Klein–Gordon levels of a spinless particle in the Tietz potential, from both sides

In the continuum in three dimensions (ħ = c = 1, unit mass), (E − V)²ψ = (1 − ∇²)ψ with V = −0.2/(r(1 + 0.005r)²). The less singular solution is taken at r = 0. Bound the lowest positive E for ℓ = 0, ℓ = 1 and ℓ = 2. Errors are relative to the binding energy 1 − E.

Bounds are rounded outwards (lower ones down, upper ones up). Errors come from the printed numbers.

In each sector, and for any φ(r), completing a square gives 1 − ∇² ≥ M = 1 + φ′ + (2ℓ + 2)φ/r − φ². A solution needs (E − V)² ≥ M somewhere, and V ≤ 0, so E ≥ inf L with L = V + √M. From above, a trial energy E < 1 is at or above the level once ⟨(E − V)²⟩ ≥ 1 + ⟨p²⟩ in some state, so any reduced radial function u gives E ≤ ⟨V⟩ + √(1 + ⟨p²⟩ − ⟨V²⟩ + ⟨V⟩²). From a simple start, and with coefficients from convex optimization, each step adds the term that does best and can be rounded and proved in interval arithmetic, with near ties going to the shorter formula. A few of the others, picked by rank, are compared with it, using unrounded and uncertified optima. The tables give L at a few radii, the lower bound's error, and the time to round and prove it. Errors are measured from the middle of a validated node count's interval.

Take ℓ = 0. As V ≥ −0.2/r, N = ½ + √(0.25 − 0.04) ≈ 0.958258 gives E ≥ N/√(N² + 0.04) ≥ 0.9789 (9.9%).
1. With φ = 0.06/r + 0.1996, M = 0.0564/r² + 0.375248/r + 0.96015984 and L ≥ 0.97987, tightest at r ≈ 2.1 and ∞.
2. Adding 1/(20 + r) removes 84% of the error. That gain would be 96% as large with e^(−0.05r) and 45% with e^(−0.2r). With φ = 0.0418/r + 0.1956 + 0.2/(20 + r), M = 0.04005276/r² + 0.37484784/r + 0.96174064 + 0.38328/(r(20 + r)) − 0.07824/(20 + r) − 0.24/(20 + r)² and L ≥ 0.98066, tightest at r ≈ 3.8.
3. Adding r e^(−0.05r) removes 97% of the error. That gain would be 99% as large with e^(−0.1r) and 44% with e^(−0.05r). With φ = 0.04175/r + 0.195 + 0.1858/(20 + r) + 0.000387r e^(−0.05r), φ′ + 2φ/r = 0.04175/r² + 0.39/r + 0.1858(40 + r)/(r(20 + r)²) + 0.00001935(60 − r)e^(−0.05r) and L ≥ 0.9808018, tightest at r ≈ 7.5.
4. Adding r/√(100 + r²) removes 61% of the error. That gain would be 75% as large with r/(100 + r²) and 18% with r/(25 + r²). With φ = 0.0418/r + 0.1973 + 0.1384/(20 + r) + 0.000551r e^(−0.05r) − 0.002312r/√(100 + r²), φ′ + 2φ/r = 0.0418/r² + 0.3946/r + 0.1384(40 + r)/(r(20 + r)²) + 0.00002755(60 − r)e^(−0.05r) − 0.004624(150 + r²)/(100 + r²)^(3/2) and L ≥ 0.9808049, tightest at r ≈ 0.86, 4.6 and 11.
A node count gives 0.980806873 < E < 0.980806874.
step | L(0.9) | L(3) | L(6.3) | L(11) | L(20) | error | time
1 | 0.98257 | 0.98004 | 0.98068 | 0.98103 | 0.98121 | 4.9% | 60 ms
2 | 0.98133 | 0.98068 | 0.98073 | 0.98091 | 0.98116 | 0.77% | 0.1 s
3 | 0.9808029 | 0.9808039 | 0.9808022 | 0.9808067 | 0.9808688 | 0.026% | 0.3 s
4 | 0.9808050 | 0.9808060 | 0.9808054 | 0.9808049 | 0.9808332 | 0.010% | 0.5 s
u = r e^(−0.21r) has ⟨p²⟩ = 0.0441, ⟨V⟩ ≈ −0.0401008 and ⟨V²⟩ ≈ 0.0033693, so the root is about 1.0209499 and E ≤ 0.980850 (0.22%). u = r^0.96 e^(−0.204r) has ⟨p²⟩ ≈ 0.045234783, ⟨V⟩ ≈ −0.040600954 and ⟨V²⟩ ≈ 0.003608904, so the root is about 1.021408007 and E ≤ 0.98080706 (0.00097%). The Schrödinger level, near 0.98189 with its rest mass, is too high by about 5.6%.

Take ℓ = 1. As V ≥ −0.2/r, N = ½ + √(2.25 − 0.04) ≈ 1.98661 gives E ≥ N/√(N² + 0.04) ≥ 0.99497 (50%).
1. With φ = 0.3/r + 0.086, M = 0.81/r² + 0.2924/r + 0.992604 and L ≥ 0.99627, tightest at r ≈ 15 and ∞.
2. Adding r/(100 + r) removes 95% of the error. That gain would be 96% as large with e^(−0.01r). With φ = 0.0134/r + 0.101 − 0.0191r/(100 + r), M = 0.04002044/r² + 0.4012932/r + 0.989799 − 0.09498812/(100 + r) + 0.0038582r/(100 + r) + 0.0191r/(100 + r)² − 0.00036481r²/(100 + r)² and L ≥ 0.996638, tightest at r ≈ 18.
3. Adding e^(−0.02r) removes 97% of the error. That gain would be 99.5% as large with r e^(−0.01r). With φ = 0.0134/r + 0.111 − 0.0353r/(100 + r) − 0.010779e^(−0.02r), φ′ + 4φ/r = 0.0402/r² + 0.444/r − 0.1412(125 + r)/(100 + r)² + 0.00021558(r − 200)e^(−0.02r)/r and L ≥ 0.99665516, tightest at r ≈ 14 and 37.
A node count gives 0.996655601 < E < 0.996655602.
step | L(6) | L(14) | L(24) | L(37) | L(60) | error | time
1 | 1.00001 | 0.99630 | 0.99645 | 0.99670 | 0.99688 | 12% | 50 ms
2 | 0.996746 | 0.996642 | 0.996644 | 0.996667 | 0.996699 | 0.53% | 0.1 s
3 | 0.99666106 | 0.99665517 | 0.99665540 | 0.99665517 | 0.99665855 | 0.013% | 0.2 s
u = r² e^(−0.098r) has ⟨p²⟩ = 0.009604, ⟨V⟩ ≈ −0.008118612 and ⟨V²⟩ ≈ 0.000096836, so the root is about 1.004775137 and E ≤ 0.99665653 (0.028%). u = r^1.96 e^(−0.0961r) has ⟨p²⟩ ≈ 0.009617321, ⟨V⟩ ≈ −0.008125528 and ⟨V²⟩ ≈ 0.000097845, so the root is about 1.004781320 and E ≤ 0.99665580 (0.0059%).

Take ℓ = 2. As V ≥ −0.2/r, N = ½ + √(6.25 − 0.04) ≈ 2.99199 gives E ≥ N/√(N² + 0.04) ≥ 0.99777 (174%).
1. With φ = 0.8/r + 0.044, M = 3.36/r² + 0.1936/r + 0.998064 and L ≥ 0.999021, tightest at r ≈ 37 and ∞.
2. Adding 1/(200 + r) removes 99.7% of the error. That gain would be 99% as large with e^(−0.005r). With φ = 0.015/r + 0.0353 + 6.1755/(200 + r), M = 0.074775/r² + 0.210741/r + 0.99875391 + 36.867735/(r(200 + r)) − 0.4359903/(200 + r) − 44.31230025/(200 + r)² and L ≥ 0.99918589, tightest at r ≈ 29 and 66.
3. Adding r e^(−0.01r) removes 99% of the error. That gain would be 94% as large with r/(10000 + r²). With φ = 0.00817/r + 0.0367 + 5.98761/(200 + r) − 0.000016891r e^(−0.01r), φ′ + 6φ/r = 0.04085/r² + 0.2202/r + 29.93805(240 + r)/(r(200 + r)²) + 0.00000016891(r − 700)e^(−0.01r) and L ≥ 0.9991863333, tightest at r ≈ 47 and 95.
A node count gives 0.99918633835 < E < 0.99918633836.
step | L(20) | L(36) | L(56) | L(84) | L(100) | error | time
1 | 0.999775 | 0.999023 | 0.999116 | 0.999242 | 0.999279 | 20% | 50 ms
2 | 0.99918758 | 0.99918600 | 0.99918596 | 0.99918623 | 0.99918714 | 0.055% | 0.1 s
3 | 0.9991863352 | 0.9991863359 | 0.9991863345 | 0.9991863351 | 0.9991863338 | 0.00062% | 0.3 s
u = r³ e^(−0.06r) has ⟨p²⟩ = 9/2500 = 0.0036, ⟨V⟩ ≈ −0.00260854 and ⟨V²⟩ ≈ 0.00000950, so the root is about 1.00179704 and E ≤ 0.9991885 (0.27%). u = r^2.8 e^(−0.0556r) has ⟨p²⟩ ≈ 0.003552184, ⟨V⟩ ≈ −0.002586295 and ⟨V²⟩ ≈ 0.000009586, so the root is about 1.001773072 and E ≤ 0.99918678 (0.054%).

Without the node counts, the best bounds above put the steps from one of these levels to the next between 0.0158481 and 0.0158509, and between 0.0025305 and 0.0025317.